Proving Temple's hypothesis for ¹A₁, ³B₂ and ¹B₂ in Be₂Li⁹⁺ (isosceles triangle with apex angle 90°, R = 0.8 bohr)

Two electrons move in the continuum around fixed nuclei: Be(1) and Be(2) are each a distance R from Li, at an angle of 90°, where R = 0.8. In atomic units Ĥ = h₁ + h₂ + 1/r₁₂, with h = −∇²/2 − 4/r_Be(1) − 3/r_Li − 4/r_Be(2). Energies omit the nuclear repulsion, 2·12/0.8 + 16/1.1314 ≈ 44.142. The point group is C2v, with Be(1) at (0, 0.57, −0.15), Li at (0, 0, 0.41) and Be(2) at (0, −0.57, −0.15). In each of the sectors ¹A₁ (totally symmetric), ³B₂ (transforming like y) and ¹B₂, the levels are E₀ ≤ E₁ ≤ …, with each multiplet counted once. How much repulsion must a bound on E₁ keep for Temple's inequality to bound E₀?

Bounds are rounded outwards (lower ones and ρ down, upper ones up). Gaps and widths come from the printed numbers, and the gaps are rounded up.

For a normalized ψ of K symmetrized correlated Gaussians, λ = ⟨Ĥ⟩ is an upper bound and r = (Ĥ − λ)ψ is the residual. If λ < ρ ≤ E₁, then (Ĥ − E₀)(Ĥ − ρ) ≥ 0, which gives Temple's E₀ ≥ λ − ‖r‖²/(ρ − λ). Even with half its kinetic energy, h is certified to stay above −26. So with T the electrons' kinetic energy and any s > 0, Ĥ + c ≥ (T + s)/2 for c = 52 + s/2. Dividing the product by Ĥ + c discounts the residual's short wavelengths, and gives the weighted bound E₀ ≥ λ − μ(ρ + c)/(ρ − λ) for a certified μ ≥ 2⟨r|(T + s)⁻¹|r⟩. Both norms are rounded up far enough to cover the rounding of λ.

The states of h below −3.05 are counted by the eigenvalues above 1 of its Birman–Schwinger kernel. Expanding that in 1950 Sturmians, with a bound on the rest, shows that eigenvalue number 29 is at most 0.969, so there are only 28: 12×a₁ + 7×b₂ + 6×b₁ + 3×a₂. Gaussian orbitals |i⟩ approximate those, and 2×b₁ + 4×a₁ + 3×b₂ + a₂ more, marked °, allow for correlation. Bounds on their residuals prove h ≥ Σ eᵢ|i⟩⟨i| − 3.05(1 − P), where P projects on all 38. These are the main ones used below, with their radius about the centre of charge, their mean inverse distance from each kind of centre (which shows where they sit) and their e:

orbital | √⟨r²⟩ | ⟨1/r_Be(1)⟩ | ⟨1/r_Li⟩ | e
1a₁ | 0.589 | 2.12 | 1.98 | −16.701
1b₂ | 0.693 | 2.61 | 1.28 | −14.734
2a₁ | 0.685 | 1.65 | 2.90 | −12.059
3a₁ | 0.92 | 1.41 | 1.15 | −8.043
2b₂ | 1.1 | 1.15 | 1.27 | −6.928
3b₂ | 1.5 | 0.99 | 0.77 | −5.945
6a₁ | 1.5 | 0.78 | 1.02 | −5.326
16a₁° | 1.5 | 1.33 | 1.97 | −0.588

Without repulsion a configuration has its bare energy, the sum of its e. A state with an electron outside P is only known to lie above −16.701 − 3.05 = −19.751, a ceiling on every bound from these orbitals. Bazley's projection restores part of the repulsion: by Cauchy–Schwarz, 1/r₁₂ is at least the operator that is (Q r₁₂ Q)⁻¹ on a set Q of configurations and 0 elsewhere, so that replacement lowers every level. A bound is set either by an eigenvalue of the matrix inside Q or by something left outside. Q starts from the lowest two configurations. Each later step adds the lowest one outside if that holds the bound down, and otherwise the one that gains most at that step. The first few give a certificate: with their bare energies D on a diagonal and a rounded matrix M ≥ Q r₁₂ Q, completing squares in D + M⁻¹ − x leaves as many negative ones as there are eigenvalues below x. That is done with the exact M⁻¹ and shown rounded, without terms under 0.0005, and rounding M and x can leave it a little below the table's row for the same configurations. The conclusions use each table's last row, and not these short certificates. Each table also shows how far below λ the two bounds on E₀ fall with that ρ, rounded up.

¹A₁ has 16·17/2 (a₁⊗a₁) + 10·11/2 (b₂⊗b₂) + 8·9/2 (b₁⊗b₁) + 4·5/2 (a₂⊗a₂) = 237 configurations. With K = 256 (67 s), λ = −31.7807703, ‖r‖² = 1.25, s = 10, c = 57 and μ = 1.31×10⁻⁵.

added to Q | its bare energy | ρ set by | ρ | ρ − λ | Temple gap | weighted gap
nothing |  | (1b₂)² | −29.468 | 2.3127703 | 0.541 | 0.0001560
(1a₁)² | −16.701 − 16.701 = −33.402 | (1b₂)² | −29.468 | 2.3127703 | 0.541 | 0.0001560
(1b₂)² | −14.734 − 14.734 = −29.468 | 1a₁ 2a₁ | −28.760 | 3.0207703 | 0.414 | 0.0001225
1a₁ 2a₁ | −16.701 − 12.059 = −28.760 | Q's matrix | −28.196 | 3.5847703 | 0.349 | 0.0001053
(2a₁)² | −12.059 − 12.059 = −24.118 | Q's matrix | −28.163 | 3.6177703 | 0.346 | 0.0001045
1b₂ 3b₂ | −14.734 − 5.945 = −20.679 | Q's matrix | −28.140 | 3.6407703 | 0.344 | 0.0001039
1a₁ 3a₁ | −16.701 − 8.043 = −24.744 | Q's matrix | −28.123 | 3.6577703 | 0.342 | 0.0001035
all 237 |  | Q's matrix | −27.985 | 3.7957703 | 0.330 | 0.0001002

Dropping the repulsion already gives ρ > λ. For the first three, with x = −28.198:

rows of M | rows of M⁻¹, to four decimals | diagonal of D + M⁻¹ − x
0.761  −0.234  0.050 | 1.4352  0.3956  0.0084 | −3.7688
−0.234  0.853  −0.197 | 0.3956  1.3589  0.3378 | 0.0889
0.050  −0.197  0.734 | 0.0084  0.3378  1.4525 | 0.8905

The quadratic form is about −3.769(v₁ − 0.105v₂ − 0.002v₃)² + 0.890(v₃ + 0.380v₂)² + 0.0016v₂². Outside Q nothing is below 1a₁ 3a₁ at −24.744, so E₁ ≥ −28.198, against the table's −28.196.

³B₂ has 16·10 (a₁⊗b₂) + 8·4 (b₁⊗a₂) = 192 configurations. With K = 256 (74 s), λ = −30.3857040, ‖r‖² = 1.28, s = 10, c = 57 and μ = 6.15×10⁻⁶.

added to Q | its bare energy | ρ set by | ρ | ρ − λ | Temple gap | weighted gap
nothing |  | 1b₂ 2a₁ | −26.793 | 3.5927040 | 0.357 | 0.0000518
1a₁ 1b₂ | −16.701 − 14.734 = −31.435 | 1b₂ 2a₁ | −26.793 | 3.5927040 | 0.357 | 0.0000518
1b₂ 2a₁ | −14.734 − 12.059 = −26.793 | Q's matrix | −25.792 | 4.5937040 | 0.279 | 0.0000418
2a₁ 3b₂ | −12.059 − 5.945 = −18.004 | Q's matrix | −25.779 | 4.6067040 | 0.278 | 0.0000417
1b₂ 6a₁ | −14.734 − 5.326 = −20.060 | Q's matrix | −25.770 | 4.6157040 | 0.278 | 0.0000417
2a₁ 2b₂ | −12.059 − 6.928 = −18.987 | Q's matrix | −25.762 | 4.6237040 | 0.277 | 0.0000416
1b₂ 16a₁° | −14.734 − 0.588 = −15.322 | Q's matrix | −25.756 | 4.6297040 | 0.277 | 0.0000416
all 192 |  | Q's matrix | −25.699 | 4.6867040 | 0.274 | 0.0000411

Dropping the repulsion already gives ρ > λ. For the first three, with x = −25.781:

rows of M | rows of M⁻¹, to four decimals | diagonal of D + M⁻¹ − x
1.060  −0.121  −0.018 | 0.9571  0.1171  0.0222 | −4.6969
−0.121  1.017  −0.148 | 0.1171  1.0114  0.0976 | −0.0006
−0.018  −0.148  1.556 | 0.0222  0.0976  0.6522 | 8.4292

The quadratic form is about 8.429(v₃ + 0.003v₁ + 0.012v₂)² − 4.697(v₁ − 0.025v₂)² + 0.0012v₂². Outside Q nothing is below 1a₁ 2b₂ at −23.629, so E₁ ≥ −25.781, against the table's −25.779.

¹B₂ has 16·10 (a₁⊗b₂) + 8·4 (b₁⊗a₂) = 192 configurations. With K = 256 (73 s), λ = −29.2830563, ‖r‖² = 1.31, s = 10, c = 57 and μ = 1.11×10⁻⁵.

added to Q | its bare energy | ρ set by | ρ | ρ − λ | Temple gap | weighted gap
nothing |  | 1b₂ 2a₁ | −26.793 | 2.4900563 | 0.527 | 0.0001347
1a₁ 1b₂ | −16.701 − 14.734 = −31.435 | 1b₂ 2a₁ | −26.793 | 2.4900563 | 0.527 | 0.0001347
1b₂ 2a₁ | −14.734 − 12.059 = −26.793 | Q's matrix | −25.511 | 3.7720563 | 0.348 | 0.0000927
1a₁ 2b₂ | −16.701 − 6.928 = −23.629 | Q's matrix | −25.485 | 3.7980563 | 0.345 | 0.0000922
1b₂ 3a₁ | −14.734 − 8.043 = −22.777 | Q's matrix | −25.470 | 3.8130563 | 0.344 | 0.0000918
1b₂ 6a₁ | −14.734 − 5.326 = −20.060 | Q's matrix | −25.457 | 3.8260563 | 0.343 | 0.0000916
1b₂ 16a₁° | −14.734 − 0.588 = −15.322 | Q's matrix | −25.449 | 3.8340563 | 0.342 | 0.0000914
all 192 |  | Q's matrix | −25.299 | 3.9840563 | 0.329 | 0.0000884

Dropping the repulsion already gives ρ > λ. For the first three, with x = −25.488:

rows of M | rows of M⁻¹, to four decimals | diagonal of D + M⁻¹ − x
0.592  −0.157  0.003 | 1.7795  0.3414  0.0454 | −4.1675
−0.157  0.840  −0.163 | 0.3414  1.2910  0.1892 | −0.0140
0.003  −0.163  1.107 | 0.0454  0.1892  0.9311 | 2.7901

The quadratic form is about −4.167(v₁ − 0.082v₂ − 0.011v₃)² + 2.791(v₃ + 0.069v₂)² + 0.0006v₂². Outside Q nothing is below 1b₂ 3a₁ at −22.777, so E₁ ≥ −25.488, against the table's −25.485.

Below, E₀ is enclosed by λ and the smallest gap. Separate Ritz calculations bound E₁ from above. The width of E₀'s enclosure is given relative to the ionization energy (the ion's ground energy, from a separate trial function, less this level's upper bound: −16.695 + 31.780 = 15.085 for ¹A₁, −16.695 + 30.385 = 13.690 for ³B₂, −16.695 + 29.283 = 12.588 for ¹B₂).

sector | leading configurations of E₀ → E₁ (uncertified) | E₀ | width | E₁ | E₁ − E₀
¹A₁ | (1a₁)² (97%) → (1b₂)² (77%) | [−31.7808705, −31.7807703] | 0.00066% | [−27.985, −27.886] | [3.795, 3.895]
³B₂ | 1a₁ 1b₂ (over 99%) → 1b₂ 2a₁ (over 99%) | [−30.3857451, −30.3857040] | 0.00030% | [−25.699, −25.667] | [4.686, 4.719]
¹B₂ | 1a₁ 1b₂ (97%) → 1b₂ 2a₁ (95%) | [−29.2831447, −29.2830563] | 0.00070% | [−25.299, −25.164] | [3.984, 4.120]

The second Ritz value of ψ's Gaussians, −25.663 in ³B₂ and −25.160 in ¹B₂, is above E₁ and would be a false ρ. The lowest triplet is ³B₂, as the same methods give ³A₁ ≥ −27.581, ³B₁ ≥ −24.446 and ³A₂ ≥ −22.525.